A ring of 25 squares around 1/2 of a flux quantum

· A · · · · ·
B C D E · · ·
F G H I J K L
M N O ○ P Q R
S T U V W X Y

A flux f = 1/2 threads the hole ○, and the lettered unit squares are field-free, with Neumann walls. Bound the lowest eigenvalue λ₁ of the continuum magnetic Laplacian.

Bounds, including those on the difference between two levels, are rounded outwards (lower ones down, upper ones up). Gaps and that difference come from the printed bounds.

For an upper bound, let ψ have constant modulus, and let its phase change only across the strips from the hole to the outside: V of length 1; EI of length 2; MNO and PQR of length 3. They add like resistors, to Σ1/length = 13/6, so λ₁ ≤ π²/(25×13/6) ≤ 0.183.

From below, split ψ into its means on the squares and a remainder, which costs at least π². That gives 1/λ₁ ≤ 1/a + 1/π², where a is the lowest level of the squares' graph Laplacian, with the phase π on UV. Less 0.046, that matrix has these Gaussian pivots:

square | neighbours | diagonal | pivot
A | C | 0.954 | 0.954
B | C F | 1.954 | 1.954
C | A B D G | 3.954 | 2.394
D | C E H | 2.954 | 2.536
E | D I | 1.954 | 1.560
F | B G M | 2.954 | 2.310
G | C F H N | 3.954 | 2.765
H | D G I O | 3.954 | 2.878
I | E H J | 2.954 | 1.702
J | I K P | 2.954 | 2.367
K | J L Q | 2.954 | 2.531
L | K R | 1.954 | 1.559
M | F N S | 2.954 | 2.358
N | G M O T | 3.954 | 2.774
O | H N U | 2.954 | 1.788
P | J Q W | 2.954 | 2.417
Q | K P R X | 3.954 | 2.839
R | L Q Y | 2.954 | 1.699
S | M T | 1.954 | 1.355
T | N S U | 2.954 | 1.222
U | O T V | 2.954 | 0.597
V | U W | 1.954 | 0.278
W | P V X | 2.954 | 0.883
X | Q W Y | 2.954 | 1.592
Y | R X | 1.954 | 0.0083

All 25 are positive, so a > 0.046 and λ₁ ≥ 0.0457. On Crouzeix–Raviart triangles of diameter h:

h | edges | Liu's bound | linear Ritz | gap/Ritz | time
1 | 164 | 0.0497 | 0.0615 | 19% | 30 ms
1/2 | 628 | 0.0527 | 0.0575 | 8.3% | 60 ms
1/4 | 2456 | 0.0541 | 0.0560 | 3.4% | 0.1 s
1/8 | 9712 | 0.05466 | 0.05541 | 1.4% | 0.4 s

Given Liu's bound on a higher level, Lehmann–Goerisch with quartic elements encloses two.

f | graph bound | given | λ₁ | λ₂ | strips' bound
1/10 | 0.00256 | λ₃ ≥ 0.51 | 0.003154 to 0.003155 | 0.1515 to 0.1516 | 6π²/8125 ≤ 0.00729
1/5 | 0.00998 | λ₃ ≥ 0.515 | 0.01234 to 0.01235 | 0.1394 to 0.1395 | 24π²/8125 ≤ 0.0292
3/10 | 0.0218 | λ₃ ≥ 0.519 | 0.02665 to 0.02666 | 0.1215 to 0.1216 | 54π²/8125 ≤ 0.0656
2/5 | 0.0361 | λ₃ ≥ 0.523 | 0.04387 to 0.04388 | 0.1015 to 0.1016 | 96π²/8125 ≤ 0.117
9/20 | 0.0427 | λ₃ ≥ 0.524 | 0.05154 to 0.05155 | 0.09312 to 0.09313 | 243π²/16250 ≤ 0.148
1/2 | 0.0457 | λ₃ ≥ 0.525 | 0.05502 to 0.05503 | 0.08936 to 0.08938 | 6π²/325 ≤ 0.183

At f = 1/2 they avoid crossing by 0.0343 to 0.0344, and the lower quartic state has these probabilities, in percent and uncertified:

  · 7.7   ·   ·   ·   ·   ·
7.5 7.1 6.2 5.2   ·   ·   ·
7.1 6.5 5.5 4.2 2.4 1.8 1.7
6.4 5.6 4.4   ○ 1.1 1.3 1.5
6.0 4.9 2.9 0.5 0.3 0.9 1.3